Particular solutions in a notched hexagon

The vertices are A(0, 0), B(2, 1), C(3, 0), D(5, 1), E(4, 2) and F(1, 3), anticlockwise. Enclose the lowest eigenvalues of the continuum −∇² with hard walls.

Bounds are rounded outwards (lower ones down, upper ones up), and the relative error ε is rounded up.

In polar coordinates about a corner, with θ = 0 on the next side and continuous across the polygon, write [ν] = J_ν(1.91r) sin νθ. If ν is a multiple of 180°/angle, this vanishes on both adjacent sides. The sum u of the terms below solves −∇²u = 1.91²u exactly, and is fitted to be small on the walls. Every fit starts from an accurate finite-element estimate of the level.

corner | angle | terms | r, θ at (3, 1.4) | value there
A | 45° | −2.73[4] | 3.311, −1.5° | 0.091
B | 251.57° | 1.62[0.716] + 0.09[1.431] + 0.86[2.147] + 0.5[2.862] + 0.08[3.578] − 4.73[4.293] | 1.077, 66.8° | 0.965
C | 108.43° | 1.6[1.660] − 2.65[3.320] | 1.400, 63.4° | 1.042
D | 71.57° | 0.98[2.515] | 2.040, 33.7° | 0.438
E | 153.43° | 0.31[1.173] − 0.26[2.346] + 2.4[3.519] + 0.19[4.693] | 1.166, 49.4° | 0.094
F | 90° | −0.79[2] + 4.18[4] | 2.561, 69.8° | −1.631

side | u at its midpoint, corner by corner | proved bound on its size along the side
AB | −1.341 − 0.213 + 0.112 + 1.449 = 0.007 | 0.025
BC | 0.915 + 0.171 − 0.692 − 0.391 = 0.003 | 0.028
CD | −0.079 − 0.308 + 0.384 − 0.018 = −0.021 | 0.036
DE | −0.395 + 1.219 − 0.732 − 0.081 = 0.011 | 0.031
EF | −0.574 − 0.433 + 0.936 + 0.039 = −0.032 | 0.038
FA | 0.292 − 0.453 − 0.117 + 0.271 = −0.007 | 0.028

On the disc of radius 0.85 about (3, 1.4), the angular mean of u is 0.999 J₀(1.91r), whose square integrates to 0.999²π×0.85²(J₀² + J₁²), with J₀ = 0.442 and J₁ = 0.572 at the rim. So ‖u‖ ≥ 1.08. Then ε = (wall maximum)√area/‖u‖ ≤ 0.038√8/1.08 ≤ 0.10, and Moler–Payne puts a level between 1.91²/(1 ± ε), in [3.31, 4.06]. It is λ₁, since finite elements prove λ₂ ≥ 5.23. Longer sums, with the wavenumber refitted, give:

terms | relative error ε | lower | upper | time
24 | 0.017 | 3.59 | 3.72 | 0.4 s
32 | 0.00078 | 3.6516 | 3.6574 | 0.4 s
40 | 5.7×10⁻⁵ | 3.65431 | 3.65474 | 0.4 s
48 | 1.1×10⁻⁵ | 3.654487 | 3.654569 | 0.6 s

With one corner left out and all 40 terms placed at the others, ε is 0.66 without B (ν = 0.716), 0.033 without E (ν = 1.173), 0.0070 without C (ν = 1.660), 0.00038 without D (ν = 2.515), 0.00033 without F (ν = 2) and 4.1×10⁻⁵ without A (ν = 4).

Higher levels are enclosed in the same way, and numbered by finite-element bounds on their neighbours.

level | the one before ≤ | the next ≥ | ε, 48 terms | enclosure
2 | 3.66 | 8.50 | 7.5×10⁻⁶ | 5.283874 to 5.283954
3 | 5.29 | 11.0 | 2.3×10⁻⁵ | 8.61906 to 8.61947
4 | 8.62 | 12.1 | 2.8×10⁻⁵ | 11.21485 to 11.21549